Magnetization steps of spins 1 on a ring of 8 with one edge capped

All 9 sites have spin s = 1. H = Σ J Sᵢ·Sⱼ over 10 bonds:
J = 1 on 1–2, 1–8, 1–9, 2–3, 2–9, 3–4, 4–5, 5–6, 6–7, 7–8
Bound the lowest energy E(S) of each total spin. With M the total Sᶻ, which M are provably the ground state's in H − hM?

Bounds on E(S) are rounded outwards (lower ones down, upper ones up), and the largest ε is rounded up. Gaps, steps and percentages come from the printed numbers.

The polarized state has E(9) = 10×1 = 10. A magnon Σ uᵢS⁻ᵢ lowers this by ε if εuᵢ = Σⱼ J sⱼ(uᵢ − uⱼ). Here Σⱼ J sⱼ is 3 on {1,2} and 2 on {3…9}, which leads to ε(ε − 3)(ε³ − 6ε² + 9ε − 3)(ε⁴ − 11ε³ + 41ε² − 58ε + 23) = 0. The largest ε is the top root of ε⁴ − 11ε³ + 41ε² − 58ε + 23, just under 4.5085. With each spin split into 2s spins 1/2, magnons are bosons whose hard cores and SᶻSᶻ repulsion (J > 0) only raise the energy, so E(9 − k) ≥ 10 − 4.5085k, and ε is the saturation field.

For S = 2, split H − 0.25M into solvable pieces, whose minima add up to a lower bound. S(A) sums the spins on the sites A, and a ⊗ b → c gives the sizes of two spins and of their sum. M′ is a piece's own M:
  0.25 S₁·S₈ − 0.25M′ is least at 1 ⊗ 1 → 0: 0.25×(−2) − 0.25×0 = −0.5; likewise S₂·S₃
  0.25 S₄·S₅ − 0.25M′ is least at 1 ⊗ 1 → 0: 0.25×(−2) − 0.25×0 = −0.5; likewise S₆·S₇
  0.75 S₃·S(2,4) is least at 1 ⊗ 2 → 1: 0.75×(−3) = −2.25; likewise S₈·S(1,7)
  0.25 S₄·S(3,5) is least at 1 ⊗ 2 → 1: 0.25×(−3) = −0.75; likewise S₇·S(6,8)
  0.5 S₅·S(4,6) is least at 1 ⊗ 2 → 1: 0.5×(−3) = −1.5; likewise S₆·S(5,7)
  0.5 S(1,2,9)² is least at spin 0: 0.5×0 = 0
Bonds in several pieces get their full J: 0.75 + 0.25 = 1 on 1–8, 3–4; 0.5 + 2×0.25 = 1 on 4–5; 2×0.5 = 1 on 5–6 (and bonds equivalent by symmetry). The pieces' fields total 0.25 on 1…8; 0 on 9. The field missing on single spins costs at most 0.25×1 = 0.25. Subtract the squares' s(s+1) terms, 3. The sum is −2×0.5 − 2×0.5 − 2×2.25 − 2×0.75 − 2×1.5 − 0.25 − 3 = −14.25, so at M = S, E(S) ≥ −14.25 + 0.25S.

A moment bound minimizes ⟨H⟩ requiring only ⟨O†O⟩ ≥ 0 for spin polynomials O of a given degree (at degree 3, scalars and vectors on connected sites), and that S² acts as S(S+1) in the moments used. From degree 2 it also uses two facts about a sector's lowest state: ⟨[H, Sᵢ·Sⱼ×Sₖ]⟩ = 0, and ⟨[O, [H, O]]⟩ ≥ 0 for O = Σ c Sᵢ·Sⱼ. At S = 2 the sizes are 20 (<0.1 s), 366 (0.3 s) and 892 (0.8 s) moments. Certified bounds on E(S), with the pieces retuned for each S:
S | multiplets | magnons ≥ | pieces ≥ | degree 1 ≥ | degree 2 ≥ | degree 3 ≥ | trial ≤
8 | 8 | 5.491 | 5.000 | −1.463 | 5.341 | 5.491 | 5.492
7 | 36 | 0.983 | 1.000 | −5.157 | 1.283 | 1.518 | 1.579
6 | 111 | −3.526 | −3.000 | −8.348 | −2.258 | −2.031 | −1.931
5 | 258 | −8.034 | −7.000 | −11.038 | −5.283 | −5.071 | −4.948
4 | 468 | −12.543 | −10.000 | −13.226 | −7.787 | −7.597 | −7.461
3 | 672 | −17.051 | −12.000 | −14.910 | −9.763 | −9.596 | −9.462
2 | 750 | −21.560 | −13.734 | −16.087 | −11.195 | −11.046 | −10.916
1 | 603 | −26.068 | −14.000 | −16.743 | −12.060 | −11.916 | −11.812
0 | 232 | −30.577 | −14.000 | −16.729 | −12.296 | −12.211 | −12.174

Relative to the spectrum's width, about 10 + 12.174 = 22.174, the worst gaps to the trial energies are 83% for magnons (at S = 0), 13% for pieces (at S = 2), 31% for degree 1 (at S = 8), 1.5% for degree 2 (at S = 5) and 0.61% for degree 3 (at S = 4).

M = S is lowest wherever its trial energy − hS is below the lower bound − hS′ of every other spin S′. That proves these steps below saturation:
  M = 0 between h = 0 and −11.916 + 12.174 = 0.258
  M = 1 between h = −11.812 + 12.211 = 0.399 and −11.046 + 11.812 = 0.766
  M = 2 between h = −10.916 + 11.916 = 1 and −9.596 + 10.916 = 1.32
  M = 3 between h = −9.462 + 11.046 = 1.584 and −7.597 + 9.462 = 1.865
  M = 4 between h = −7.461 + 9.596 = 2.135 and −5.071 + 7.461 = 2.39
  M = 5 between h = −4.948 + 7.597 = 2.649 and −2.031 + 4.948 = 2.917
  M = 6 between h = −1.931 + 5.071 = 3.14 and 1.518 + 1.931 = 3.449
  M = 7 between h = 1.579 + 2.031 = 3.61 and 5.491 − 1.579 = 3.912
  M = 8 between h = 5.492 − 1.518 = 3.974 and 10 − 5.492 = 4.508
The widest of these, at 8/9 of the full M, spans 12% of the saturation field.